Extinction rate of an epidemic with a latent stage

Each site of an infinite chain is empty (0) or holds a particle (exposed, E, or infectious, I). Strings of adjacent sites change as follows:
I → 0 at rate 1
E → I at rate 1
I0 → IE and 0I → EI at rate 0.5 each
IE → II and EI → II at rate 0.75 each
Bound the gap α above the empty state: the supremum of the rates at which the mean particle number decays exponentially from every finite start.

Bounds are rounded outwards (lower ones down, upper ones up). The percentage width comes from the printed bounds.

Let [w] count the occurrences of a pattern w, with * for any site, and let a prime denote the expected rate of change. Empty sites can be eliminated, as in [E0] = [E] − [EE] − [EI]. Then
[E]′ = −[E] + [I] − 1.25[EI] − 1.25[IE] − [II]
[I]′ = [E] − [I] + 0.75[EI] + 0.75[IE]
[EE]′ = −2[EE] + 0.5[E*I] − 1.25[EEI] − 0.5[EII] + 0.5[I*E] − 1.25[IEE] − 0.5[IIE]
[EI]′ = 0.5[I] + [EE] − 3.25[EI] − 0.5[II] + 0.75[EEI] + 0.5[I*I] − 1.25[IEI] − 0.5[III]
[IE]′ = 0.5[I] + [EE] − 3.25[IE] − 0.5[II] + 0.5[I*I] + 0.75[IEE] − 1.25[IEI] − 0.5[III]
[II]′ = 1.75[EI] + 1.75[IE] − 2[II] + 1.5[IEI]

Lower bounds. These equations need not close. It is enough to find a combination F, at least a multiple of the particle number, with F′ ≤ −γF in every finite configuration; then α ≥ γ.
- F = [E] + [I] has F′ = −0.5[EI] − 0.5[IE] − [II]. On the configurations E, I, EE, EI, IE, II, −F′/F is 0, 0, 0, 0.25, 0.25, 0.50. In general −F′ = 0.5[EI] + 0.5[IE] + [II] ≥ 0, which does not show decay.
- F = 100[E] + 77[I] − 45[EE] − 40[EI] − 41[IE] − 34[II] = 53[E] + 43[I] + 41[0E] + 34[0I] + 6[E0] + 2[EE] has F′ = −23[E] − 17.5[I] + 9[EE] + 3.25[EI] + 6.5[IE] + 8.5[II] − 22.5[E*I] + 26.25[EEI] + 22.5[EII] − 22.5[I*E] − 40.5[I*I] + 25.5[IEE] + 50.25[IEI] + 22.5[IIE] + 40.5[III]. On the configurations E, I, EE, EI, IE, II, −F′/F is 0.23, 0.23, 0.24, 0.27, 0.25, 0.22. In general −F′ − 0.2F = 1.4[E] + 0.4[I] + 1.3[0E] + 1.7[0I] + 0.3[E0] + 1.6[EE] + 6.75[0EI] + 22.5[E0I] + 3[EEI] + 22.5[I0E] + 40.5[I0I] + 3[IE0] ≥ 0, so α ≥ 0.2.

Upper bounds. Ending the process once its particles span more than 2 sites only speeds the decay. The shapes E, I, EE, EI, IE, II then have the generator G = [[−1,1,0,0,0,0], [0,−2,0,0.5,0.5,0], [0,0,−2,1,1,0], [1,0,0,−3.25,0,1.75], [1,0,0,0,−3.25,1.75], [0,2,0,0,0,−3]]. The vector f = (40, 17, 34, 24, 24, 14) has −Gf = (23, 10, 20, 13.5, 13.5, 8) ≤ 0.589f, so α ≤ 0.589. Widths 1, 2, 3, 5, 7 with f optimized give 1.00, 0.577, 0.411, 0.300, 0.273 (the last in 2 s).

An F with F′ ≥ −γF likewise gives α ≤ γ. Linear programs over the patterns up to each length, verified in integers, give:
length | α ≥ | α ≤ | seconds
1 | none | 1.00 | 0.2
2 | 0.226 | 0.457 | 0.2
3 | 0.255 | 0.335 | 0.3
4 | 0.260 | 0.294 | 0.7
5 | 0.261 | 0.278 | 6

So 0.261 ≤ α ≤ 0.273, a width of 4.4% of the upper bound. Of the lengths tried, 2 is the first to prove exponential extinction.